Positive kernels for the spin-½ chain with XX couplings 3/(4r² − 1) and short-range Ising bonds

Each site n ∈ ℤ has a spin Sₙ of length ½ (ħ = 1), and

H = Σₙ Σᵣ J(r) (SˣₙSˣₙ₊ᵣ + SʸₙSʸₙ₊ᵣ) + Σₙ [−0.5 SᶻₙSᶻₙ₊₁],

with J(r) = 3/(4r² − 1) for every r ≥ 1. Bound the ground-state energy per site, e, with no cut-off on the range.

Bounds are rounded outwards (lower ones down, upper ones up), and each term of a lower bound, such as the self-energy, is rounded down. Gaps and percentages come from the printed numbers.

For a block of ℓ adjacent spins with total spin T, let Q(ℓ) = (Tˣ)² + (Tʸ)² ≥ 0. Summed over positions, it holds each pair at distance r < ℓ with weight 2(ℓ − r), and each [(Sˣₙ)² + (Sʸₙ)²] with weight ℓ. Since J = 1, 1/5, 3/35, 1/21, 1/33, 3/143, … is convex, the numbers a(ℓ) = [J(ℓ − 1) − 2J(ℓ) + J(ℓ + 1)]/2 are positive: a(4) = 4/385, a(5) = 4/1001, a(6) = 4/2145, a(7) ≈ 0.000987, …. Per site, the sum of a(ℓ)Q(ℓ) over ℓ ≥ 4 is ½G(0) [(Sˣₙ)² + (Sʸₙ)²] + Σᵣ G(r) [SˣₙSˣₙ₊ᵣ + SʸₙSʸₙ₊ᵣ], where G equals J for r ≥ 3 and continues inwards along a straight line, G(2) = 13/105, G(1) = 17/105 and G(0) = 1/5. G is called a positive kernel because this operator is nonnegative. Odd blocks have half-integer spin and Q ≥ 1/2, so it is even at least (1/2)[a(5) + a(7) + …] ≥ 0.0028.

Taking that operator out of H leaves J − G = 88/105 at r = 1 and 8/105 at r = 2, the short-range terms, and the self-energy −(1/10) [(Sˣₙ)² + (Sʸₙ)²] = −1/20. Apart from that constant, this is the sum of the translates of

K = (44/105) (Sˣ₁Sˣ₂ + Sʸ₁Sʸ₂ + Sˣ₂Sˣ₃ + Sʸ₂Sʸ₃) + (8/105) (Sˣ₁Sˣ₃ + Sʸ₁Sʸ₃) − (1/4) (Sᶻ₁Sᶻ₂ + Sᶻ₂Sᶻ₃),

and so at least K's lowest level per site. The sectors of K begin at −0.21793 for total Sᶻ = ±½ (3 states) and −0.125 for ±3/2 (1). So e ≥ −0.218 − 0.05 + 0.0028 = −0.2652.

A matrix-product state of bond dimension 24, with blocks of over 49 spins bounded piecewise by Cauchy–Schwarz, gives e ≤ −0.2388. It has ⟨Q(4)⟩ = 0.62, ⟨Q(5)⟩ = 0.90, ⟨Q(6)⟩ = 0.85, ⟨Q(7)⟩ = 1.11 and ⟨Q(12)⟩ = 1.52. Its Σ a(ℓ)[⟨Q(ℓ)⟩ − min Q(ℓ)] over 4 ≤ ℓ ≤ 49 is 0.0125, which is 47% of the gap from −0.2388 down to −0.2652.

Using only blocks with ℓ ≥ 6 gives G(0), …, G(4) ≈ 0.0769, 0.0676, 0.0583, 0.04895, 0.0396, so J − G ≈ 0.9324, 0.1417, 0.0368, 0.0080. Sharing each remaining term unevenly among its copies on five spins gives

K = 0.16 (Sˣ₁Sˣ₂ + Sʸ₁Sʸ₂) + 0.3062 (Sˣ₂Sˣ₃ + Sʸ₂Sʸ₃) + 0.3062 (Sˣ₃Sˣ₄ + Sʸ₃Sʸ₄) + 0.16 (Sˣ₄Sˣ₅ + Sʸ₄Sʸ₅) + 0.06 (Sˣ₁Sˣ₃ + Sʸ₁Sʸ₃) + 0.0217 (Sˣ₂Sˣ₄ + Sʸ₂Sʸ₄) + 0.06 (Sˣ₃Sˣ₅ + Sʸ₃Sʸ₅) + 0.0184 (Sˣ₁Sˣ₄ + Sʸ₁Sʸ₄) + 0.0184 (Sˣ₂Sˣ₅ + Sʸ₂Sʸ₅) + 0.008 (Sˣ₁Sˣ₅ + Sʸ₁Sʸ₅) − 0.08 Sᶻ₁Sᶻ₂ − 0.17 Sᶻ₂Sᶻ₃ − 0.17 Sᶻ₃Sᶻ₄ − 0.08 Sᶻ₄Sᶻ₅.

The sectors of K begin at −0.2325 for total Sᶻ = ±½, −0.202 for ±3/2 and −0.125 for ±5/2. So e ≥ −0.2325 − 0.0193 (self-energy) + 0.0008 (odd blocks) − 0.0001 (rounding of the couplings) = −0.2511.

Below, couplings that fit in a cluster are bounded by minimizing over density matrices with equal left and right marginals. The longer ones are each set to their least value, −0.5 J(r), or absorbed in a kernel that equals J at those distances. It is the straight line, or an optimized one that may hold any squares of weighted sums of 25 adjacent spins and reweight the odd blocks. A gap is the distance to −0.2388 as a fraction of |e| ≈ 0.2388.

spins | ΣJ beyond the cluster | bond by bond | gap | straight line | gap | optimized | gap | its time
3 | 0.30 | −0.392 | 64% | −0.2651 | 11% | −0.263 | 10% | 0.3 s
4 | 0.21 | −0.379 | 59% | −0.262 | 9.7% | −0.262 | 9.7% | 0.3 s
5 | 0.17 | −0.327 | 37% | −0.251 | 5.1% | −0.250 | 4.7% | 0.3 s
6 | 0.14 | −0.321 | 34% | −0.250 | 4.7% | −0.250 | 4.7% | 0.4 s
7 | 0.12 | −0.300 | 26% | −0.2457 | 2.9% | −0.2452 | 2.7% | 0.8 s
8 | 0.10 | −0.297 | 24% | −0.2453 | 2.7% | −0.2450 | 2.6% | 4 s

Altogether −0.2450 ≤ e ≤ −0.2388. The lower bound comes from the table's optimized entry for eight spins, by a separate certificate that is not printed. On eight spins the optimized kernel leaves a gap of 0.0062, 9.4 times smaller than the 0.0582 from bounding far bonds one by one. The kernels there, and the uncertified means of SˣₙSˣₙ₊ᵣ + SʸₙSʸₙ₊ᵣ, are:

r | J | straight-line G | optimized G | mean with the optimized G | in the trial state
0 | – | 0.032 | 0.023 | – | –
1 | 1.0 | 0.029 | 0.021 | −0.324 | −0.316
2 | 0.20 | 0.027 | 0.018 | 0.239 | 0.229
3 | 0.086 | 0.024 | 0.016 | −0.225 | −0.203
4 | 0.048 | 0.022 | 0.015 | 0.214 | 0.180
5 | 0.030 | 0.019 | 0.015 | −0.225 | −0.167
6 | 0.021 | 0.017 | 0.015 | 0.239 | 0.155
7 | 0.015 | 0.014 | 0.014 | −0.324 | −0.147